Do the charges −1, −1.05 and 1.05 bind at masses 1, 0.8 and 0.1?

In the 3D continuum (ħ = 1), three particles with masses 1, 0.8 and 0.1 and charges −1, −1.05 and 1.05 have
H = p₁²/2 + 5p₂²/8 + 5p₃² + 1.05/r₁₂ − 1.05/r₁₃ − 1.1025/r₂₃.
E is the bottom of the spectrum at zero total momentum.

Final and intermediate bounds are rounded outwards (lower ones down, upper ones up), with their coefficients rounded in the safe direction. Percentages come from the printed numbers.

1. The threshold. The atom 13 has reduced mass 1/11 and energy −441/8800 and the atom 23 has reduced mass 4/45 and energy −0.0540225, so binding means E < −0.0540225.

2. One exponential. Any state's mean energy bounds E from above. Put r₁₂ = x + y, r₁₃ = x + z, r₂₃ = y + z, with volume r₁₂r₁₃r₂₃ dx dy dz. For the weight exp(−αx − βy − γz), let Π = αβγ. In units of 1/Π³, the overlap (the integral of 1) is 2(α + β + γ)(αβ + αγ + βγ) − 4Π, and the integral of 1/r₁₂ is 2α²β² + (α + β + γ)Π. By parts, ψ = e^(−F) has ⟨p²⟩ = ⟨∇²F⟩/2. Between two exponentials with exponents a, b and a′, b′ at a particle, its p² gives (a + b)(a′ + b′) − (ab′ + a′b)(1 − cos θ), with θ the angle there, and the integral of 1 − cos θ₁ is 4α²(β + γ). Take ψ = exp(−r₁₂/2 − 13r₂₃/2).
ψ² has (α, β, γ) = (1, 14, 13), Π = 182 and overlap 2·28·209 − 4·182 = 10976. 1/r₁₂ gives 2·14² + 5096 = 5488, 1/r₁₃ gives 2·13² + 5096 = 5434 and 1/r₂₃ gives 2·182² + 5096 = 71344.
Then p₁² gives (1/2)·5488 = 2744, p₂² gives (1/2)·5488 + (13/2)·71344 = 466480 and p₃² gives (13/2)·71344 = 463736. The kinetic energy is (1/2)·2744 + (5/8)·466480 + 5·463736 = 2611602 and the net attraction is −1.05·5488 + 1.05·5434 + 1.1025·71344 = 78600.06.
Multiplying the exponents by λ gives ⟨H⟩ ≤ 237.938λ² − 7.16108λ. At λ ≈ 0.01505, E ≤ −7.16108²/(4·237.938) ≤ −0.053880. That is 0.26% above −0.0540225.

3. Two exponentials. Take ψ = φ + 0.9χ, with φ = exp(−8r₁₃ − 3r₂₃) and χ = exp(−r₁₂ − r₁₃ − 8r₂₃).
φ² has (α, β, γ) = (16, 6, 22), Π = 2112 and overlap 2·44·580 − 4·2112 = 42592. 1/r₁₂ gives 2·96² + 92928 = 111360, 1/r₁₃ gives 2·352² + 92928 = 340736 and 1/r₂₃ gives 2·132² + 92928 = 127776.
Then p₁² gives 8·340736 = 2725888, p₂² gives 3·127776 = 383328 and p₃² gives 8·340736 + 3·127776 = 3109216. The kinetic energy is (1/2)·2725888 + (5/8)·383328 + 5·3109216 = 17148604 and the net attraction is −1.05·111360 + 1.05·340736 + 1.1025·127776 = 381717.84.
φχ has (α, β, γ) = (10, 12, 20), Π = 2400 and overlap 2·42·560 − 4·2400 = 37440. 1/r₁₂ gives 2·120² + 100800 = 129600, 1/r₁₃ gives 2·200² + 100800 = 180800 and 1/r₂₃ gives 2·240² + 100800 = 216000. The three 1 − cos θ give 12800, 17280 and 35200.
Then p₁² gives 16·37440 − 8·12800 = 496640, p₂² gives 27·37440 − 3·17280 = 959040 and p₃² gives 99·37440 − 67·35200 = 1348160. The kinetic energy is (1/2)·496640 + (5/8)·959040 + 5·1348160 = 7588520 and the net attraction is −1.05·129600 + 1.05·180800 + 1.1025·216000 = 291900.
χ² has (α, β, γ) = (4, 18, 18), Π = 1296 and overlap 2·40·468 − 4·1296 = 32256. 1/r₁₂ gives 2·72² + 51840 = 62208, 1/r₁₃ gives 2·72² + 51840 = 62208 and 1/r₂₃ gives 2·324² + 51840 = 261792.
Then p₁² gives 62208 + 62208 = 124416, p₂² gives 62208 + 8·261792 = 2156544 and p₃² gives 62208 + 8·261792 = 2156544. The kinetic energy is (1/2)·124416 + (5/8)·2156544 + 5·2156544 = 12192768 and the net attraction is −1.05·62208 + 1.05·62208 + 1.1025·261792 = 288625.68.
Relative to φ², the other two have the weights 1.8·(22/25)³ ≈ 1.226650 and 0.81·(44/27)³ ≈ 3.505514. The sums are about 201591.6 for the norm, 69198980 for the kinetic energy and 1751558 for the attraction.
Multiplying the exponents by λ gives ⟨H⟩ ≤ 343.264λ² − 8.68864λ. At λ ≈ 0.01266, E ≤ −8.68864²/(4·343.264) ≤ −0.054981.

Result: E ≤ −0.054981. The system is bound by at least 0.054981 − 0.0540225 ≥ 0.000958, or about 1.8% of the atom's binding energy, which step 2's state missed. A large basis gives −0.058322 (uncertified), so the proof finds about 22% of the binding.
Step 3's state has ⟨1/r₁₂⟩ ≤ 0.0307, ⟨1/r₁₃⟩ ≈ 0.0490 and ⟨1/r₂₃⟩ ≈ 0.0823. So it stays below −0.0540225 while the coefficient of 1/r₁₂ is under 1.05 + 0.000958/0.0307 ≥ 1.081.

Second case. Three particles with masses 1, 0.8 and 0.1 and charges −1, −1.1 and 1.05 have
H = p₁²/2 + 5p₂²/8 + 5p₃² + 1.1/r₁₂ − 1.05/r₁₃ − 1.155/r₂₃.

1. The threshold. The atom 13 has reduced mass 1/11 and energy −441/8800 and the atom 23 has reduced mass 4/45 and energy −0.05929, so binding means E < −0.05929. Far away, particle 1 feels 1/(20r), so any binding has to come from short distances.

2. One exponential. Take ψ = exp(−r₁₂/2 − 13r₂₃/2).
ψ² has (α, β, γ) = (1, 14, 13), Π = 182 and overlap 2·28·209 − 4·182 = 10976. 1/r₁₂ gives 2·14² + 5096 = 5488, 1/r₁₃ gives 2·13² + 5096 = 5434 and 1/r₂₃ gives 2·182² + 5096 = 71344.
Then p₁² gives (1/2)·5488 = 2744, p₂² gives (1/2)·5488 + (13/2)·71344 = 466480 and p₃² gives (13/2)·71344 = 463736. The kinetic energy is (1/2)·2744 + (5/8)·466480 + 5·463736 = 2611602 and the net attraction is −1.1·5488 + 1.05·5434 + 1.155·71344 = 82071.22.
Multiplying the exponents by λ gives ⟨H⟩ ≤ 237.938λ² − 7.47733λ. At λ ≈ 0.01571, E ≤ −7.47733²/(4·237.938) ≤ −0.058744. That is 0.92% above −0.05929.

3. Two exponentials. Take ψ = φ + χ, with φ = exp(−r₁₂ − 11r₁₃ − 4r₂₃) and χ = exp(−r₁₂ − 12r₂₃).
φ² has (α, β, γ) = (24, 10, 30), Π = 7200 and overlap 2·64·1260 − 4·7200 = 132480. 1/r₁₂ gives 2·240² + 460800 = 576000, 1/r₁₃ gives 2·720² + 460800 = 1497600 and 1/r₂₃ gives 2·300² + 460800 = 640800.
Then p₁² gives 576000 + 11·1497600 = 17049600, p₂² gives 576000 + 4·640800 = 3139200 and p₃² gives 11·1497600 + 4·640800 = 19036800. The kinetic energy is (1/2)·17049600 + (5/8)·3139200 + 5·19036800 = 105670800 and the net attraction is −1.1·576000 + 1.05·1497600 + 1.155·640800 = 1679004.
φχ has (α, β, γ) = (13, 18, 27), Π = 6318 and overlap 2·58·1071 − 4·6318 = 98964. 1/r₁₂ gives 2·234² + 366444 = 475956, 1/r₁₃ gives 2·351² + 366444 = 612846 and 1/r₂₃ gives 2·486² + 366444 = 838836. The three 1 − cos θ give 30420, 51840 and 90396.
Then p₁² gives 12·98964 − 11·30420 = 852948, p₂² gives 65·98964 − 16·51840 = 5603220 and p₃² gives 180·98964 − 132·90396 = 5881248. The kinetic energy is (1/2)·852948 + (5/8)·5603220 + 5·5881248 = 66669453/2 and the net attraction is −1.1·475956 + 1.05·612846 + 1.155·838836 = 1088792.28.
χ² has (α, β, γ) = (2, 26, 24), Π = 1248 and overlap 2·52·724 − 4·1248 = 70304. 1/r₁₂ gives 2·52² + 64896 = 70304, 1/r₁₃ gives 2·48² + 64896 = 69504 and 1/r₂₃ gives 2·624² + 64896 = 843648.
Then p₁² gives 70304, p₂² gives 70304 + 12·843648 = 10194080 and p₃² gives 12·843648 = 10123776. The kinetic energy is (1/2)·70304 + (5/8)·10194080 + 5·10123776 = 57025332 and the net attraction is −1.1·70304 + 1.05·69504 + 1.155·843648 = 970058.24.
Relative to φ², the other two have the weights 2·(400/351)³ ≈ 2.959979 and (75/13)³ ≈ 192.0232. The sums are about 13925410 for the norm, 11154530000 for the kinetic energy and 191175500 for the attraction.
Multiplying the exponents by λ gives ⟨H⟩ ≤ 801.020λ² − 13.7285λ. At λ ≈ 0.008569, E ≤ −13.7285²/(4·801.020) ≤ −0.058822.

Result: E ≤ −0.05929, the threshold itself. The trial states reach only −0.058822, so they fail to prove binding. A large basis reaches −0.060676 (uncertified).